Is there a complete gap above band 2 of an oblique lattice with plane group p2?

An atom in the infinite continuum has H = −∇² + V with

V = 0.8 cos x + 0.3 cos(2x − y).

The coordinates are the phases bᵢ·r of the cell's reciprocal basis, so ∇² = ∂x² + 0.5∂x∂y + 2∂y², with energies in units of ħ²b₁²/2m. Reciprocal vectors G = (h, j) have integer entries, and |G|² = h² + 0.5hj + 2j². Bound Δ = min E₃(k) − max E₂(k), over the whole Brillouin zone of the primitive cell. Γ is the point k = 0.

Bounds are rounded outwards (lower ones down, upper ones up), and squared distances are rounded up. Percentages and bounds on Δ come from the printed numbers, unless marked “before rounding” or “by slope”.

Term by term, V ≥ v = −(0.8×1 + 0.3×1) = −1.1. Treated as separate oscillators (uncertified), the wells give Δ ≈ 0.67.

well at (in units of π) | per primitive cell | V | curvatures κ | quanta √(2κ) | lowest level
(1, 1) | 1 | −1.10 | 0.224, 2.08 | 0.669, 2.04 | 0.25

Symmetry and time reversal leave 1/2 of the zone, a polygon with corners (4/31, −16/31), (−4/31, 16/31), (19/31, −14/31), (12/31, 14/31) and (12/31, −17/31), where |k|² ≤ 20/31. Plane waves up to a cutoff give upper bounds. On the rest H(k) ≥ d(G) = (|G| − |k|max)² − 1.1. If every d exceeds 1.8, subtracting Σ V|G⟩⟨G|V/(d − 1.8) over them (Schur) gives a lower matrix, whose levels below 1.8 are lower bounds at every k. Where a coarse search puts the edges, the two matrices give:

G² up to | waves | least d | E₂ at about (0.026, −0.103) | E₃ at about (0.471, −0.284)
5 | 13 | (√7 − 0.803)² − 1.1 ≈ 2.3 | [0.935, 0.946] | [0.770, 0.782]
10 | 27 | (√12.5 − 0.803)² − 1.1 ≈ 6.4 | [0.94296, 0.94316] | [0.7760, 0.7781]
20.5 | 51 | (√22.5 − 0.803)² − 1.1 ≈ 14.4 | [0.943064, 0.943065] | [0.776792, 0.776794]

With 51 waves, the symmetry points and corners show that Δ ≤ 0.938 − 0.926 = 0.012:

k | levels for V = 0 | lower bands, roughly | E₂ | E₃
Γ | 0, 1 (×2) | −0.27 | [0.926, 0.927] | [1.185, 1.186]
(1/2, 0) | 1/4 (×2), 2 (×2) | −0.23 | [0.541, 0.542] | [1.667, 1.668]
(0, 1/2) | 1/2 (×2), 5/4 (×2) | 0.19 | [0.247, 0.248] | [1.209, 1.210]
(1/2, −1/2) | 5/8 (×2), 7/8 (×2) | 0.21 | [0.287, 0.288] | [1.039, 1.040]
(4/31, −16/31) | 16/31 (×2), 1.02 | 0.18 | [0.259, 0.260] | [1.114, 1.115]
(19/31, −14/31) | 20/31 (×3) | 0.16 | [0.337, 0.338] | [0.937, 0.938]

In between, use that H(k) − |k|² is affine in k. Cut the domain into six cells and freeze the two lowest states of each centre. Their top Ritz value is at least E₂ and convex in k, so the corners prove E₂ ≤ 1.558, as the worst cell keeps the better bound that the same test gave on a larger cell, from which it was cut:

corners | top Ritz value there | bound kept from a larger cell
(0, 0), (−4/31, 16/31), (6/31, 7/31) | 1.554, 0.332, 0.858 | –
(4/31, −16/31), (0, 0), (12/31, 14/31) | 1.537, 1.010, 0.986 | –
(4/31, −16/31), (19/31, −14/31), (8/31, −1/31) | 0.355, 0.423, 1.559 | 1.558 on (4/31, −16/31), (19/31, −14/31), (12/31, 14/31)
(4/31, −16/31), (19/31, −14/31), (12/31, −17/31) | 0.323, 0.428, 0.338 | –
(6/31, 7/31), (−4/31, 16/31), (12/31, 14/31) | 0.878, 0.295, 0.385 | –
(8/31, −1/31), (19/31, −14/31), (12/31, 14/31) | 0.685, 0.940, 0.938 | –

For E₃, cut the domain afresh, and in each cell add to the lower matrix a large multiple of the projector on the centre's two lowest states. That has rank two, so the least eigenvalue μ is still at most E₃. For any point c, μ − |k − c|² is concave in k, so its least value at the corners bounds the whole cell. With rounded entries this gives E₃ ≥ −0.060:

corners | μ there | c | squared distance to c | least difference
(0, 0), (−4/31, 16/31), (12/31, 14/31) | 0.939, 1.106, 0.825 | (0.23, 0.27) | 0.230, 0.206, 0.105 | 0.709
(4/31, −16/31), (0, 0), (8/31, −1/31) | 0.338, 1.156, 1.374 | (4/31, −16/31) | 0, 0.517, 0.517 | 0.338
(4/31, −16/31), (19/31, −14/31), (8/31, −1/31) | 1.018, 0.869, 0.696 | (0.35, −0.15) | 0.358, 0.212, 0.031 | 0.657
(4/31, −16/31), (19/31, −14/31), (12/31, −17/31) | 1.032, 0.865, 0.937 | (0.53, −0.46) | 0.179, 0.008, 0.043 | 0.853
(8/31, −1/31), (0, 0), (12/31, 14/31) | 1.499, 1.080, 0.349 | (12/31, 14/31) | 0.517, 0.646, 0 | 0.349
(8/31, −1/31), (19/31, −14/31), (12/31, 14/31) | 1.496, 0.337, 0.336 | (0.5, 0) | 0.065, 0.396, 0.396 | −0.060

Conversely, E₂ ≥ 0.9598242 at about (0.055, −0.168) and E₃ ≤ 0.7485469 at about (0.573, −0.304), both found by the bisection below, so Δ ≤ −0.2112773. The slack is the distance to that, as a share of its size. Now bisect the worst cell repeatedly, each half keeping its parent's bound if that is better. Here the corner values and distances aren't rounded. For comparison, the last column uses only that √(E + 1.1) has slope at most 1 in k, with at least as many cells.

cells | max E₂ ≤ | min E₃ ≥ | Δ ≥ | slack | time | Δ ≥, by slope
3 + 3 | 1.612 | −0.274 | −1.886 | 793% | 13 ms | −5.085
6 + 6 | 1.558 | −0.059 | −1.617 | 665% | 0.1 s | −2.825
24 + 24 | 0.987 | 0.716 | −0.271 | 28% | 0.3 s | −1.216
100 + 100 | 0.95990 | 0.74832 | −0.21158 | 0.14% | 0.9 s | −0.470
400 + 400 | 0.9598250 | 0.7485452 | −0.2112798 | 0.0012% | 3.3 s | −0.267

So −0.2112798 ≤ Δ ≤ −0.2112773, and the bands overlap. Before rounding, the cutoff's uncertainty in the two levels behind the upper bound makes up 82% of this interval. Discarding the cells whose bounds rule them out puts the maximum within 0.002 of (0.055, −0.168) and the minimum within 0.009 of (0.573, −0.304), up to symmetry, so the overlap is indirect. The symmetry points and corners alone overestimate Δ by at least 0.937 − 0.927 + 0.2112 = 0.2212.

The same proof at other depths gives:

V scaled by | max E₂ | min E₃ | Δ
0.5 | [1.074, 1.075] | [0.716, 0.717] | [−0.359, −0.357]
1 | [0.9598242, 0.9598250] | [0.7485452, 0.7485469] | [−0.2112798, −0.2112773]
1.5 | [0.827, 0.828] | [0.750, 0.751] | [−0.078, −0.076]
2 | [0.669, 0.670] | [0.715, 0.716] | [0.045, 0.047]

The gap opens between 1.5 and 2 times this depth.